A moment bootstrap for the Hubbard model on the zigzag ladder at n = 1

Spin-½ electrons move on an infinite one-dimensional lattice. The bonds are of two types:
  α (first neighbours): j–(j+1), with t = 1
  β (second neighbours): j–(j+2), with t = −0.5
Each site has four bonds.

  H = −Σ_bonds t T_ij + Σ_sites U d_i,

with T_ij = Σ_σ (c†_iσ c_jσ + h.c.), n_i = n_i↑ + n_i↓ and d_i = n_i↑ n_i↓. Here U = 6. There is n = 1 electron per site, and e is the ground-state energy per site. Which families of operators raise the lower bound on e most?

Bounds on e are rounded outwards (lower ones down, upper ones up). Gaps and percentages come from the rounded bounds.

For any operators O_a, the matrix ⟨O_a† O_b⟩ is positive semidefinite. The expectation values (moments) of a ground state averaged over the symmetries of H obey this. So the least energy of all symmetric moments that do, and that have the given density, is a lower bound, which a sum of squares certifies. The equation of motion
  [c_2↑, H] = 0.5 [c_0↑ + c_4↑] − [c_1↑ + c_3↑] + 6 n_2↓ c_2↑
suggests which O to try.

Positive density matrices on single bonds, kept throughout, give e ≥ −1.8542. At that optimum the amplitudes g = ⟨c†_i↑ c_j↑⟩ around a site have Σg² = 4 × 0.4472² ≈ 0.800, above Pauli's limit ⟨n↑⟩(1 − ⟨n↑⟩) = 0.500 × 0.500 ≈ 0.250. Operators are taken from windows: those of radius 0 to 2, counted in bonds, around the sites 0 2 hold 2, 7 and 11 sites. Taking as O every c_i and c†_i in the largest window gives −1.0835. That optimum has Σg² = 2 × 0.207² + 2 × 0.195² ≈ 0.162. The site is empty, spin up, spin down or doubly occupied with probabilities 0.0225, 0.4775, 0.4775 and 0.0225, for which Cauchy–Schwarz allows 0.4775(√0.0225 + √0.0225)² ≈ 0.043, so no state has these moments. Adding b_iσ = (2n_i,−σ − 1)c_iσ gives −0.6005. With windows of radius 0, 1 and 2 this bound is −1.8542, −0.6069 and −0.6005.

Upper bounds come from trial states. Uncorrelated sites, filled at random so as to minimize just the on-site terms, have energy 0. A Hartree–Fock state in a doubled cell (local spins up to 0.45, hardly any net spin) gives e ≤ −0.3240. Matrix-product states of bond dimension 16, 40 and 100 give e ≤ −0.4255, −0.4266 and −0.4267. A gap is the distance from a lower bound to −0.4267, relative to the energy 0.4267 gained over the uncorrelated sites.

Each round now tries every remaining family and keeps the best. One-site operators fill the window of radius 2, and the others that of radius 1, which has 11 bonds. Here a pair i, j is a bond; a triple i, j, k is any three connected sites; l is two bonds from i; ñ_i = n_i − 1; S is the spin. Adjoints and all spin components are included. The 4-site ρ is the density matrix of the sites 0 1 2 3. A ground state also has ⟨[H, O]⟩ = 0, which is tried for number-conserving O of low degree whose equation needs no new moments. Trials above a size limit were skipped. Each entry is the rise of the rounded lower bound, in percent of the distance 0.1738 from −0.6005 to the upper bound, and 0 stands for anything under 0.05.
family | new moments at first | round 1 | round 2 | round 3 | round 4
{n_i, n_i², S_i, c†_i c_j} | 120 | 29.8 | 0.7 | 0 | not tried
{c_i c_i, c_i c_j} | 50 | 3.7 | 0.3 | 0 | 0
ñ_i c_j | 95 | 20.9 | 1.8 | 1.2 | not tried
S_i c_j | 127 | 75.1 | 5.1 | kept | kept
c†_i c_j c_j | 99 | 15.2 | 1.7 | 1.6 | not tried
{c†_i b_j, b†_i b_j} | 318 | 24.5 | 0.8 | 0 | not tried
c†_i c_j c_k | 838 | 26.2 | 1.2 | 3.6 | kept
c†_i c_l | 36 | 0 | 0 | 0 | 0
S_i c_l | 96 | 7.0 | 1.3 | 2.2 | not tried
4-site ρ | 451 | 78.0 | kept | kept | kept
⟨[H, O]⟩ = 0 | 0 | no equations | 0.1 | 0 | 0.3
Once S_i c_j is in, the gain from c†_i c_j c_k grows from 1.2% to 3.6%. Most of what S_i c_j offered in round 1 is also supplied by 4-site ρ. Most of what {n_i, n_i², S_i, c†_i c_j} offered in round 1 is also supplied by 4-site ρ.

In the ladder each row adds to those above it. The last columns are some uncertified means at one optimum. Sums and limits use their unrounded values.
added | moments | largest matrix | seconds for this solve alone | lower bound | gap | d_i | T_ij on α | T_ij on β | S_i·S_j on α | S_i·S_j on β | Σg² | its Cauchy–Schwarz limit
bonds only | 18 | 4 | <0.1 | −1.8542 | 335% | 0.138 | 1.789 | −1.789 | −0.543 | −0.543 | 0.800 | 0.200
c_i | 26 | 11 | <0.1 | −1.0835 | 154% | 0.023 | 0.829 | −0.778 | −0.716 | −0.700 | 0.162 | 0.043
b_i | 42 | 22 | <0.1 | −0.6005 | 41% | 0.060 | 0.829 | −0.258 | −0.611 | −0.339 | 0.094 | 0.105
4-site ρ | 493 | 36 | 0.9 | −0.4650 | 9.0% | 0.064 | 0.798 | −0.106 | −0.366 | 0.102 | 0.081 | 0.112
S_i c_j | 591 | 44 | 1 | −0.4562 | 6.9% | 0.064 | 0.800 | −0.078 | −0.377 | 0.131 | 0.081 | 0.111
c†_i c_j c_k | 1556 | 140 | 11 | −0.4500 | 5.5% | 0.062 | 0.789 | −0.067 | −0.373 | 0.119 | 0.078 | 0.109
⟨[H, O]⟩ = 0 | 1556 | 140 | 11 | −0.4495 | 5.3% | 0.063 | 0.795 | −0.063 | −0.374 | 0.121 | 0.079 | 0.110
A spin with four neighbours has Σ_j S_i·S_j ≥ −1.5. In the row 'b_i', a site holds a spin with probability 0.881, which allows −1.322, yet the sum is −1.899. The later rows respect this to 0.01.

From the bound −0.4495 after round 4, leaving out c_i costs 0.0148; b_i costs 0.0116; S_i c_j costs 0.0113; c†_i c_j c_k costs 0.0067; 4-site ρ costs 0.0063; ⟨[H, O]⟩ = 0 costs 0.0005.

The gap 0.0228 of the best bound splits among the terms of H by the difference of their uncertified means:
term | coefficient per site | mean in the bound | in the best trial state | part of the gap
d_i | 6 | 0.0628 | 0.0581 | −0.028
T_ij on α bonds | −1 | 0.7948 | 0.7598 | 0.035
T_ij on β bonds | 0.5 | −0.0630 | −0.0317 | 0.016

Result: −0.4495 ≤ e ≤ −0.4267, a gap of 5.3%. The best mean-field energy found, −0.3240, is too high by 0.1027 to 0.1255.